Casimir bounds for spins 1/2 on a polyhedron of 12 triangles and 3 quadrilaterals

All 11 sites have spin s = 1/2. H = Σ J Sᵢ·Sⱼ over 24 bonds:
J = 3 on 2–4, 3–7, 5–11, 6–7, 7–9, 8–10
J = 2 on 2–3, 2–8, 4–5, 5–6, 9–10, 10–11
J = 1 on 1–2, 1–5, 1–10, 3–4, 3–8, 4–6, 4–7, 6–11, 7–8, 7–11, 8–9, 9–11
Bound E₀, the lowest of its 2048 energies, by splitting H into solvable pieces.

Bounds are rounded outwards (lower ones down, upper ones up). Gaps, the slack and its shares come from the printed numbers.

If H is a sum of pieces, E₀ is at least the sum of their lowest eigenvalues. S(A) sums the spins on the sites A, so S(A)² = Σ s(s+1) + 2Σ Sᵢ·Sⱼ. Two such spins of sizes a and b, coupled to c (written a ⊗ b → c), have S(A)·S(B) = [c(c+1) − a(a+1) − b(b+1)]/2. Images are under the 3 symmetries generated by (2 5 10)(3 6 9)(4 11 8).

Minimizing each bond, E₀ ≥ −12×(1/2)×(1/2 + 1) − 6×2×(1/2)×(1/2 + 1) − 6×3×(1/2)×(1/2 + 1) = −31.5. That would need S₇·S(3,4,6,8,9,11) = −6×0.75 = −4.5, below its minimum −2.

A star is a site with some of its neighbours. A linear program shares the couplings among stars:
  S₄·S(2,3,5,6,7) ≥ −(1/2)×(5/2 + 1) = −1.75; likewise S₈·S(2,3,7,9,10) and S₁₁·S(5,6,7,9,10)
  S₂·S(1,3,4,8) ≥ −(1/2)×(2 + 1) = −1.5; likewise S₅·S(1,4,6,11) and S₁₀·S(1,8,9,11)
  3 S₇·S(3,6,9) ≥ −3×(1/2)×(3/2 + 1) = −3.75
  S₂·S(3,4) ≥ −(1/2)×(1 + 1) = −1; likewise S₅·S(6,11) and S₁₀·S(8,9)
Pairs in several pieces get their full J: 2×1 = 2 on 2–3, 2–8; 3×1 = 3 on 2–4 (and pairs equivalent by symmetry). So E₀ ≥ −3×1.75 − 3×1.5 − 3.75 − 3×1 = −16.5. No weights do better: ⟨Sᵢ·Sⱼ⟩ = −0.25 on 1–2, 1–5, 1–10, 2–8, 3–8, 4–5, 4–6, 4–7, 7–8, 7–11, 9–11, 10–11; −5/12 on 2–3, 3–4, 3–7, 5–6, 6–7, 6–11, 7–9, 8–9, 9–10; −7/12 on 2–4, 5–11, 8–10 obeys all such inequalities at this energy. But it makes S(2,3,4)² = 2.25 + 2×(−2×5/12 − 7/12) = −7/12, below its minimum 0.75.

Adding triangles:
  S₂·S(1,4,8) ≥ −(1/2)×(3/2 + 1) = −1.25; likewise S₅·S(1,4,11) and S₁₀·S(1,8,11)
  S₂·S(3,4,8) ≥ −(1/2)×(3/2 + 1) = −1.25; likewise S₅·S(4,6,11) and S₁₀·S(8,9,11)
  2 S₇·S(3,6,9) ≥ −2×(1/2)×(3/2 + 1) = −2.5
  0.5 S(2,3,4)² ≥ 0.5×(1/2)×(3/2) = 0.375; likewise S(5,6,11)² and S(8,9,10)²
  0.5 S(3,7,8)² ≥ 0.5×(1/2)×(3/2) = 0.375; likewise S(4,6,7)² and S(7,9,11)²
Pairs in several pieces get their full J: 2×1 = 2 on 2–3, 2–8; 3×1 = 3 on 2–4; 2 + 1 = 3 on 3–7 (and pairs equivalent by symmetry). Subtract the squares' s(s+1) terms, 9×0.75 = 6.75. So E₀ ≥ −3×1.25 − 3×1.25 − 2.5 + 3×0.375 + 3×0.375 − 6.75 = −14.5. Bicliques such as S(2,7)·S(3,4,8) gain nothing.

S(A)², S(B)² and S(A)·S(B) commute, so mixed pieces are solvable too, bonded or not:
  −(1/8) S(3,8)·S(4,6,11) + (3/32) S(3,8)² is least at 1 ⊗ 3/2 → 5/2: −(1/8)×(3/2) + (3/32)×2 = 0 [3 images]
  S₇·S(3,4,6,9) + (1/8) S(3,4,6,9)² is least at 1/2 ⊗ 2 → 3/2: (−3/2) + (1/8)×6 = −3/4 [3 images]
  (5/16) S(1,3)·S(2,4) + (5/16) S(2,4)² is least at 1 ⊗ 1 → 0: (5/16)×(−2) + (5/16)×2 = 0 [3 images]
  (5/16) S₂·S(1,4,8) − (5/32) S(1,4,8)² is least at 1/2 ⊗ 3/2 → 1: (5/16)×(−5/4) − (5/32)×(15/4) = −125/128 [3 images]
  (27/16) S₂·S(3,4,8) + (9/32) S(3,4,8)² is least at 1/2 ⊗ 3/2 → 1: (27/16)×(−5/4) + (9/32)×(15/4) = −135/128 [3 images]
  (3/16) S(1,2,4)² ≥ (3/16)×(1/2)×(3/2) = 9/64; likewise S(1,5,11)² and S(1,8,10)²
  −(1/16) S₁·S₄ ≥ −(1/16)×(1/2)×(1/2) = −1/64; likewise S₁·S₈ and S₁·S₁₁
  −(5/8) S₃·S₆ ≥ −(5/8)×(1/2)×(1/2) = −5/32; likewise S₃·S₉ and S₆·S₉
Pairs in several pieces get their full J: 3/8 + 2×5/16 = 1 on 1–2; 3/8 + 5/16 − 1/16 − 2×5/16 = 0 on 1–4; 27/16 + 5/16 = 2 on 2–3, 2–8; 27/16 + 5/8 + 3/8 + 5/16 = 3 on 2–4; 9/16 + 5/16 + 1/4 − 1/8 = 1 on 3–4; 3×1/4 − 1/8 − 5/8 = 0 on 3–6; 3×1 = 3 on 3–7; 9/16 + 1/4 + 3/16 = 1 on 3–8; 1/4 − 2×1/8 = 0 on 3–11; 9/16 − 2×1/8 − 5/16 = 0 on 4–8 (and pairs equivalent by symmetry). Subtract the squares' s(s+1) terms, (27/4)×(3/4) = 81/16. So E₀ ≥ −3×3/4 − 3×125/128 − 3×135/128 + 3×9/64 − 3×1/64 − 3×5/32 − 81/16 = −27/2.

Any state's mean energy bounds E₀ from above. A collinear state with 2, 5, 7, 10 down frustrates 3–4, 3–8, 4–6, 6–11, 8–9, 9–11 and gives −6×0.75 − 6×0.5 − 6×0.25 + 6×0.25 = −7.5. In a coupled state Sᵢ acts as gᵢS(A) (projection theorem), with g = 1 at first. Joining A to B adds the energy K times the product S(A)·S(B), where K = Σ J gᵢgⱼ over the bonds between them:
  Align S(1,8) to 1: g = 1/2.
  Align S(3,6,9) to 3/2: g = 1/3.
  S(1,8) with S₁₀, 1 ⊗ 1/2 → 1/2: product (0.75 − 2 − 0.75)/2 = −1, K = 1×(1/2) + 3×(1/2) = 2, energy −2; g scales by (2 − 1)/0.75 = 4/3 and −1/3.
  S(1,8,10) with S₄, 1/2 ⊗ 1/2 → 1: product (2 − 0.75 − 0.75)/2 = 0.25, K = 0, energy 0; g scales by 1/2 and 1/2.
  S(1,4,8,10) with S₂, 1 ⊗ 1/2 → 1/2: product (0.75 − 2 − 0.75)/2 = −1, K = 1×(1/3) + 3×(1/2) + 2×(1/3) = 2.5, energy −2.5; g scales by (2 − 1)/0.75 = 4/3 and −1/3.
  S(1,2,4,8,10) with S₁₁, 1/2 ⊗ 1/2 → 1: product (2 − 0.75 − 0.75)/2 = 0.25, K = 2×(−2/9) = −4/9, energy −1/9; g scales by 1/2 and 1/2.
  S(1,2,4,8,10,11) with S₅, 1 ⊗ 1/2 → 1/2: product (0.75 − 2 − 0.75)/2 = −1, K = 1×(2/9) + 2×(1/3) + 3×(1/2) = 43/18, energy −43/18; g scales by (2 − 1)/0.75 = 4/3 and −1/3.
  S(3,6,9) with S₇, 3/2 ⊗ 1/2 → 1: product (2 − 3.75 − 0.75)/2 = −1.25, K = 3×3×(1/3) = 3, energy −3.75; g scales by (3.75 − 1.25)/2 = 5/4 and −1/4.
  S(1,2,4,5,8,10,11) with S(3,6,7,9), 1/2 ⊗ 1 → 1/2: product (0.75 − 0.75 − 2)/2 = −1, K = 19/81, energy −19/81.
So E₀ ≤ −2 − 2.5 − 1/9 − 43/18 − 3.75 − 19/81 = −3559/324, with S = 1/2.

method | certified E₀ | relative gap to −11.967
24 bonds | ≥ −31.500 | 163%
+ 205 stars | ≥ −16.500 | 38%
+ 12 triangles | ≥ −14.500 | 21%
+ 27 bicliques | ≥ −14.500 | 21%
24 pieces as above | ≥ −13.500 | 13%
SDP, ⟨O†O⟩ ≥ 0 for O linear in the spins (19 moments, <0.1 s) | ≥ −22.501 | 88%
SDP, O quadratic (349 moments, 0.4 s) | ≥ −12.097 | 1.1%
collinear | ≤ −7.500 | 37%
coupled | ≤ −10.984 | 8.2%
diagonalization (blocks ≤ 165, <0.1 s) | −11.968 to −11.967 | 0

Uncertified ⟨Sᵢ·Sⱼ⟩, averaged over images, in the ground state (coupled state in brackets): −0.245 (−0.352) on 1–2, −0.271 (0.098) on 2–3, −0.547 (−0.500) on 2–4, −0.278 (−0.241) on 2–8, 0.195 (−0.195) on 3–4, −0.398 (−0.417) on 3–7, 0.164 (−0.195) on 3–8, −0.171 (0.117) on 4–7. The last split's slack, −11.967 + 13.5 = 1.533, divides among its pieces by how far their means in that state (from unrounded correlations) exceed their minima:
piece | mean | minimum | share with images
1.6875 S₂·S(3,4,8) + (9/32) S(3,4,8)² | −0.909 | −135/128 | 29%
0.3125 S₂·S(1,4,8) − (5/32) S(1,4,8)² | −0.872 | −125/128 | 20%
0.3125 S(1,3)·S(2,4) + 0.3125 S(2,4)² | 0.090 | 0 | 18%
S₇·S(3,4,6,9) + 0.125 S(3,4,6,9)² | −0.687 | −0.75 | 12%
0.1875 S(1,2,4)² | 0.201 | 9/64 | 12%
−0.125 S(3,8)·S(4,6,11) + (3/32) S(3,8)² | 0.032 | 0 | 6%
−0.625 S₃·S₆ | −0.145 | −5/32 | 2%
−0.0625 S₁·S₄ | −0.0128 | −1/64 | 1%

Diagonalization finds S = 3/2 for the ground state, not the coupled state's 1/2. It puts other total spins, led by 1/2, above −11.736, so at least 0.231 higher.